Cutting a C₂₂H₁₆ hydrocarbon with four hexagons into fragments: lower bounds in the extended Hubbard model

The molecule is C₂₂H₁₆, with the SMILES C=Cc1ccc2c3ccccc3c3ccccc3c2c1C=C. Its 22 carbons, numbered in that order, have one π orbital each, and the 25 bonds are 1–2–…–22, 3–20, 6–19, 7–12 and 13–18. The Hamiltonian is H = −t Σ hᵢⱼ + U Σ nᵢ↑nᵢ↓ + V Σ (nᵢ − 1)(nⱼ − 1), where hᵢⱼ = Σσ (c†ᵢσ cⱼσ + h.c.) hops along a bond. Here t = 1, U = 12 and V = 1 on the bonds, so energies are in units of t.

We bound E₀, the lowest energy of this finite lattice model with 22 π electrons, using interacting pieces of at most six atoms.

Bounds are rounded outwards (lower ones down, upper ones up, after a tiny safety margin that can shift even round values). Gaps and percentages come from the printed numbers.

From above, the best determinant found, which breaks spin symmetry with |n↑ − n↓| up to 0.98, gives −4.487 and a matrix-product state of bond dimension 300 gives E₀ ≤ −5.899, with a hopping energy of −11.5. For a lower bound, put xᵢ = nᵢ − 1 and qᵢ = xᵢ²/2. Since Σxᵢ = 0, the on-site terms equal 12Σqᵢ. If H is cut into pieces, E₀ is at least the sum of their lowest eigenvalues, each taken over all electron numbers N and spins S (Anderson's bound).

Start with the bonds. Each term is shared equally among those of the 25 pieces that contain it. Like pieces share a row.

piece | how many | N, S | energy ≥
−h₁₂ + 12q₁ + 6q₂ + x₁x₂ | 2 | 2, 0 | −0.4722
−h₂₃ + 6q₂ + 4q₃ + x₂x₃ | 8 | 2, 0 | −0.8285
−h₃,₂₀ + 4(q₃ + q₂₀) + x₃x₂₀ | 8 | 2, 0 | −1.0001
−h₄₅ + 6(q₄ + q₅) + x₄x₅ | 7 | 2, 0 | −0.7016

So E₀ ≥ −2×0.4722 − 8×0.8285 − 8×1.0001 − 7×0.7016 = −20.4844. The pieces' ground states disagree: ⟨q₂⟩ is 0.026 in {1, 2} but 0.073 in {2, 3} (the trial state has 0.021). Moving a little of a term to the piece where it contributes the higher energy raises the sum.

The next table tunes the shares, then adds a free-electron piece that spans the whole graph (its minimum is −Σ|one-electron levels|), and then lets overlapping pieces trade terms Sᵢ·Sⱼ, xᵢxⱼ and longer hops that cancel in the sum. A piece that lies inside a larger one is dropped. A linking piece is a bond that those rings miss, with its neighbours if that makes at most six.

pieces | how many | atoms in each | equal | tuned | free piece | trades | gap/hopping energy | seconds
bonds | 25 | 2 | −20.49 | −19.75 | −18.62 | −18.62 | 111% | 3.7
stars (an atom and its neighbours) | 20 | 3–4 | −10.43 | −7.36 | −7.36 | −7.32 | 12% | 8.6
connected triples | 36 | 3 | −11.84 | −9.08 | −9.08 | −9.03 | 27% | 17
hexagons with linking pieces | 6 | 5–6 | −8.66 | −7.98 | −7.98 | −7.95 | 18% | 19
connected sets of four | 63 | 4 | −11.32 | −7.08 | −7.08 | −6.88 | 8.5% | 220
bonds with all their neighbours | 23 | 4–6 | −9.80 | −6.70 | −6.70 | −6.52 | 5.4% | 130

For the bonds with all their neighbours, the three steps remove 79%, 0% and 5% of the equal shares' gap. The stars end above the hexagons with linking pieces, although the latter have up to six atoms.

Here is a whole certificate on the hexagons with linking pieces, with the shares from the column “tuned” rounded. A piece's slack is its mean in the trial state less its bound.

piece | copies | N, S | energy ≥ | slack
−(h₁₂ + h₂₃) − 0.6h₃₄ − 0.4h₃,₂₀ + 12(q₁ + q₂) + 11.8q₃ + 1.4q₄ + x₁x₂ + x₂x₃ + 0.2x₃x₄ + 1.2x₃x₂₀ | 1 | 5, 1/2 | −0.781 | 0.061
−0.4h₃₄ − (h₄₅ + h₅₆) − 0.2h₆,₁₉ − 0.1h₁₉,₂₀ + 0.2q₃ + 10.6q₄ + 12q₅ + 3.9q₆ + 1.1q₁₉ + 0.8x₃x₄ − 0.2x₃x₂₀ + x₄x₅ + x₅x₆ + 0.3x₆x₁₉ + 0.1x₁₉x₂₀ | 1 | 6, 0 | −0.915 | 0.205
−0.6h₃,₂₀ − 0.9h₁₉,₂₀ − (h₂₀,₂₁ + h₂₁,₂₂) + 2.9q₁₉ + 12(q₂₀ + q₂₁ + q₂₂) + 0.9x₁₉x₂₀ + x₂₀x₂₁ + x₂₁x₂₂ | 1 | 5, 1/2 | −1.050 | 0.178
−(h₆₇ + h₁₂,₁₃ + h₁₈,₁₉) − 0.8h₆,₁₉ − 0.6(h₇,₁₂ + h₁₃,₁₈) + 8.1(q₆ + q₁₈) + 8(q₇ + q₁₂ + q₁₃ + q₁₉) + x₆x₇ + x₁₂x₁₃ + x₁₈x₁₉ + 0.7x₆x₁₉ + 0.8(x₇x₁₂ + x₁₃x₁₈) | 1 | 6, 0 | −1.813 | 1.081
−(h₇₈ + h₈₉ + h₉,₁₀ + h₁₀,₁₁ + h₁₁,₁₂) − 0.4h₇,₁₂ + 4(q₇ + q₁₂) + 12(q₈ + q₉ + q₁₀ + q₁₁) + x₇x₈ + x₈x₉ + x₉x₁₀ + x₁₀x₁₁ + x₁₁x₁₂ + 0.2x₇x₁₂ | 1 | 6, 0 | −1.719 | 0.287
−(h₁₃,₁₄ + h₁₄,₁₅ + h₁₅,₁₆ + h₁₆,₁₇ + h₁₇,₁₈) − 0.4h₁₃,₁₈ + 4q₁₃ + 12(q₁₄ + q₁₅ + q₁₆ + q₁₇) + 3.9q₁₈ + x₁₃x₁₄ + x₁₄x₁₅ + x₁₅x₁₆ + x₁₆x₁₇ + x₁₇x₁₈ + 0.2x₁₃x₁₈ | 1 | 6, 0 | −1.723 | 0.289

So E₀ ≥ −0.781 − 0.915 − 1.050 − 1.813 − 1.719 − 1.723 = −8.001. The slacks add up to 2.101, which is this certificate's gap up to rounding, and 51% of that lies in the piece on {6, 7, 12, 13, 18, 19}. The best entry in the table of all the cuts gives −6.52 ≤ E₀ ≤ −5.899.